Two-electron density-matrix bounds for nitrosyl chloride (ClNO), (14e, 10o)

The model geometry is Cs, with these bond lengths in Å: N–Cl 1.96; N–O 1.13. Angle: O–N–Cl 114°. H is the Coulomb Hamiltonian of 14 electrons in the 10 natural orbitals of a ¹A′ CASSCF/def2-TZVP solution, with 9 inner orbitals (8 a′, 1 a″) kept full. This finite model is defined by its integrals in double precision, and its lower bounds say nothing about the continuum.

Orbitals (Cs labels; main atomic weights):
1 (a′): mainly s; O 2s 78%, N 2s 15%
2 (a′): σ(N–Cl, N–O); N 2s 58%, N 2p 16%
3 (a″): Cl 3pπ
4 (a′): σ(N–O); O 2p 53%, N 2p 40%
5 (a′): in-plane π(N–O); O 2p 52%, N 2p 36%
6 (a″): π(N–O); O 2p 62%, N 2p 36%
7 (a′): mixed; Cl 3p 53%, O 2p 27%
8 (a′): σ*(N–Cl); N 2p 47%, Cl 3p 30%
9 (a″): π*(N–O); N 2p 58%, O 2p 36%
10 (a′): σ*(N–O); N 2p 36%, O 2p 28%, N 2s 15%

The determinant Φ with occupations |2222222000⟩ lies at −588.7595 hartree. E is H's lowest singlet eigenvalue, in millihartree (mEh) from there, and −E will be called the correlation energy. How closely does each positivity condition bound E, and what does it forbid?

Energy bounds are rounded outwards (lower ones down, upper ones up). The gaps and percentages that follow come from the printed numbers, and are rounded down where marked ≥.

⟨H⟩ is linear in the one- and two-electron density matrices (the moments), so its minimum under conditions that every state obeys is a lower bound, here certified in interval arithmetic. The minimizing moments are called the optimum. With annihilators a, occupations n = a†a and their total N, ⟨B†B⟩ ≥ 0 for any linear combination B of monomials aa (D), a†a† (Q) or a†a (G). For aaa (T1) or a†aa (T2), the three-electron terms cancel in ⟨B†B + BB†⟩ ≥ 0. The moments are spin-invariant, and obey the sum rules ⟨X(N − 14)⟩ = ⟨XS_z⟩ = 0 for X = 1 or a†a. So the 14 electrons form 28 singlet and 63 triplet pairs, and the 6 holes 6 and 9. The 1,391 distinct moments fill blocks of these sizes.
operators | A′ | A″
D, Q, spin 0 | 34 | 21
D, Q, spin 1 | 24 | 21
G, spin 0 | 58 | 42
G, spin 1 | 58 | 42
T1, spin 1/2 | 175 | 155
T1, spin 3/2 | 56 | 64
T2, spin 1/2 | 532 | 468
T2, spin 3/2 | 231 | 219

H couples Φ by V = 131 mEh to a function with occupations |2222220200⟩ that lies Δ = 636 above it, so those two alone reach about Δ/2 − √(V² + Δ²/4) = −26. Full CI (2,528 ¹A′ functions) gives a state Ψ with the leading weights |2222222000⟩ 0.898, |2222220200⟩ 0.027, |2222202020⟩ 0.019, |2222112110⟩ 0.012, |2221212011⟩ 0.0086, |2212221110⟩ 0.0057 and occupations 1.998, 1.992, 1.991, 1.976, 1.970, 1.932, 1.928, 0.103, 0.084, 0.026. Ψ proves E ≤ −170.350 and is numerically exact, so a lower bound's gap to that is its own slack. Among cheaper upper bounds, CISD (136 functions) gives −153.4, CISDT (604 functions) gives −160.5 and CISDTQ (1,528 functions) gives −169.54.

In the ladder, Pauli caps each spin orbital at one electron. An eigenvalue is the least value of a condition's mean square over B with coefficients of norm 1, and the last column has those below −10⁻⁵ of the next two conditions, at each optimum.
conditions | E ≥ | gap | gap over −E | seconds | eigenvalues
D | −18495 | 18324.65 | 10757% | 0.8 | Q −5.4, G −38
D+Pauli | −14297 | 14126.65 | 8293% | 0.8 | Q −1.0, G −11
DQ | −933 | 762.65 | 448% | 0.9 | G −1.3, T1 −0.30
DG | −248.0 | 77.65 | 46% | 1.2 | Q −0.14, T1 −0.12
DQG | −184.60 | 14.25 | 8.4% | 1.3 | T1 −0.0052, T2 −0.011
DQG+T1 | −182.71 | 12.36 | 7.3% | 3.1 | T2 −0.0057
DQG+T2 | −171.384 | 1.034 | 0.61% | 36 | –
DQG+T1+T2 | −171.384 | 1.034 | 0.61% | 44 | –

D alone lets orbital 1 [mainly s] hold 4.69 electrons, and Pauli closes 23% of the D gap.

The D+Pauli optimum violates Q, for example on orbital 3 [Cl 3pπ]. For B = a†₃↑a†₃↓, B†B = (1−n₃↑)(1−n₃↓) = 1 − n₃↑ − n₃↓ + n₃↑n₃↓ has the rounded mean 0.000 in Ψ, but −0.996 in that optimum. In all, Q closes 95% of the D+Pauli gap. Imposing this inequality alone gives E ≥ −14119, or 1.3% of the gain from Q.

The DQ optimum violates G, for example on orbitals 4 [σ(N–O)], 6 [π(N–O)], 9 [π*(N–O)] and 10 [σ*(N–O)]. Take B₁ = a†₉↑a₆↑, B₂ = a†₆↓a₉↓ and B₃ = a†₄↑a₁₀↑.
rounded mean of | Ψ | DQ
B₁†B₁ = n₆↑(1−n₉↑) = n₆↑ − n₆↑n₉↑ | 0.957 | 0.797
B₂†B₂ = (1−n₆↓)n₉↓ = n₉↓ − n₆↓n₉↓ | 0.033 | 0.166
B₃†B₃ = (1−n₄↑)n₁₀↑ = n₁₀↑ − n₄↑n₁₀↑ | 0.011 | 0.139
B₁†B₂ = a†₆↑a₉↑a†₆↓a₉↓ = a†₆↑a†₆↓a₉↓a₉↑ | −0.138 | −0.366
B₁†B₃ = a†₆↑a₉↑a†₄↑a₁₀↑ = −a†₄↑a†₆↑a₁₀↑a₉↑ | −0.041 | −0.323
B₂†B₃ = a†₉↓a₆↓a†₄↑a₁₀↑ = −a†₄↑a†₉↓a₁₀↑a₆↓ | 0.012 | −0.016
For B = B₁ + B₂ + B₃, the last column gives ⟨B†B⟩ = 0.797 + 0.166 + 0.139 − 2×0.366 − 2×0.323 − 2×0.016 = −0.308, against 0.667 in Ψ. In all, G closes 98% of the DQ gap. Imposing this 3×3 block alone gives E ≥ −907, or 3.5% of the gain from G. All of G on these 4 orbitals gives E ≥ −784, or 20% of that gain.

The DG optimum violates Q, for example on orbitals 3 [Cl 3pπ] and 7 [mixed]. Take B₁ = a†₇↑a†₇↓ and B₂ = a†₃↑a†₃↓.
rounded mean of | Ψ | DG
B₁†B₁ = (1−n₇↑)(1−n₇↓) = 1 − n₇↑ − n₇↓ + n₇↑n₇↓ | 0.030 | 0.054
B₂†B₂ = (1−n₃↑)(1−n₃↓) = 1 − n₃↑ − n₃↓ + n₃↑n₃↓ | 0.000 | −0.010
B₁†B₂ = a₇↓a₇↑a†₃↑a†₃↓ = a†₃↑a†₃↓a₇↓a₇↑ | 0.002 | −0.049
The last column's −0.010 for B₂ is already impossible, and the cross term makes it worse. For B = B₁ + B₂, ⟨B†B⟩ = 0.054 − 0.010 − 2×0.049 = −0.054, against 0.034 in Ψ. In all, Q closes 82% of the DG gap. Imposing this 2×2 block alone gives E ≥ −247.1, or 1.4% of the gain from Q. All of Q on these 2 orbitals gives E ≥ −245.4, or 4.1% of that gain.

The DQG optimum violates T1, for example on orbitals 5 [in-plane π(N–O)], 7 [mixed] and 8 [σ*(N–Cl)]. Take B₁ = a₇↓a₇↑a₅↑ and B₂ = a₈↓a₈↑a₅↑ (braces are anticommutators).
rounded mean of | Ψ | DQG
{B₁†, B₁} = n₅↑n₇↑n₇↓ + (1−n₅↑)(1−n₇↑)(1−n₇↓) = 1 − n₅↑ − n₇↑ − n₇↓ + n₅↑n₇↑ + n₅↑n₇↓ + n₇↑n₇↓ | 0.9439 | 0.9402
{B₂†, B₂} = n₅↑n₈↑n₈↓ + (1−n₅↑)(1−n₈↑)(1−n₈↓) | 0.0324 | 0.0312
{B₁†, B₂} = [n₅↑ + (1−n₅↑)]a†₇↑a†₇↓a₈↓a₈↑ = a†₇↑a†₇↓a₈↓a₈↑ | −0.1627 | −0.1747
In the last column the cross term's size exceeds the Cauchy–Schwarz limit √(0.9402×0.0312) = 0.1713. For B = B₁ + 5B₂, ⟨B†B + BB†⟩ = 0.9402 + 25×0.0312 − 10×0.1747 = −0.0268, against 0.1269 in Ψ. In all, T1 closes 13% of the DQG gap. Imposing this 2×2 block alone gains next to nothing. All of T1 on these 3 orbitals gives E ≥ −184.57, or 1.6% of the gain from T1.

The DQG optimum violates T2, for example on orbitals 4 [σ(N–O)], 9 [π*(N–O)] and 10 [σ*(N–O)]. For B = a†₉↓a₁₀↑a₄↑, {B†, B} = n₄↑(1−n₉↓)n₁₀↑ + (1−n₄↑)n₉↓(1−n₁₀↑) = n₉↓ − n₄↑n₉↓ + n₄↑n₁₀↑ − n₉↓n₁₀↑ has the mean 0.0015 in Ψ, but −0.0009 in that optimum. In all, T2 closes 93% of the DQG gap. Imposing this inequality alone gains next to nothing. All of T2 on these 3 orbitals gives E ≥ −184.57, or 0.2% of the gain from T2.

The DQG+T1 optimum violates T2, for example on orbitals 2 [σ(N–Cl, N–O)], 4 [σ(N–O)], 7 [mixed], 8 [σ*(N–Cl)] and 10 [σ*(N–O)]. Take B₁ = a†₇↓a₄↑a₂↓ and B₂ = a†₈↑a₁₀↑a₄↑.
rounded mean of | Ψ | DQG+T1
{B₁†, B₁} = n₂↓n₄↑(1−n₇↓) + (1−n₂↓)(1−n₄↑)n₇↓ = n₇↓ + n₂↓n₄↑ − n₂↓n₇↓ − n₄↑n₇↓ | 0.03558 | 0.03968
{B₂†, B₂} = n₄↑(1−n₈↑)n₁₀↑ + (1−n₄↑)n₈↑(1−n₁₀↑) | 0.00188 | 0.00007
{B₁†, B₂} = −[n₄↑ + (1−n₄↑)]a†₂↓a†₈↑a₁₀↑a₇↓ = −a†₂↓a†₈↑a₁₀↑a₇↓ | 0.00164 | 0.00337
In the last column the cross term's size exceeds the Cauchy–Schwarz limit √(0.03968×0.00007) = 0.00167. For B = B₁ − 8B₂, ⟨B†B + BB†⟩ = 0.03968 + 64×0.00007 − 16×0.00337 = −0.00976, against 0.12966 in Ψ. In all, T2 closes 92% of the DQG+T1 gap. Imposing this 2×2 block alone gains next to nothing. All of T2 on these 5 orbitals gives E ≥ −182.27, or 3.9% of the gain from T2.

The optima's moments, here and above, are uncertified. In this selection, n with no arrow counts both spins, and S is an orbital's spin.
rounded mean of | Ψ | DQG+T1+T2 | DQG+T1 | DQG | DQ
n₁ | 1.998 | 1.998 | 1.996 | 1.996 | 1.989
n₂ | 1.992 | 1.992 | 1.989 | 1.988 | 1.931
n₃ | 1.991 | 1.991 | 1.988 | 1.989 | 1.993
n₄ | 1.976 | 1.976 | 1.973 | 1.973 | 1.721
n₅ | 1.970 | 1.970 | 1.966 | 1.965 | 1.714
n₆ | 1.932 | 1.930 | 1.924 | 1.923 | 1.668
n₇ | 1.928 | 1.926 | 1.916 | 1.916 | 1.833
n₈ | 0.103 | 0.105 | 0.113 | 0.111 | 0.427
n₉ | 0.084 | 0.086 | 0.104 | 0.109 | 0.406
n₁₀ | 0.026 | 0.027 | 0.030 | 0.030 | 0.317
a†₈↑a†₈↓a₇↓a₇↑ | −0.163 | −0.163 | −0.171 | −0.175 | −0.090
a†₉↑a†₉↓a₆↓a₆↑ | −0.138 | −0.139 | −0.149 | −0.152 | −0.366
a†₈↑a†₈↓a₅↓a₅↑ | −0.060 | −0.060 | −0.069 | −0.068 | −0.270
S₆·S₉ | −0.017 | −0.016 | −0.017 | −0.016 | −0.002
S₅·S₈ | −0.012 | −0.012 | −0.012 | −0.010 | −0.027

So −171.384 ≤ E ≤ −170.350. CISD provably holds at least 153.4/184.60 ≥ 83.0% of the correlation energy by DQG, and 153.4/171.384 ≥ 89.5% by DQG+T1+T2.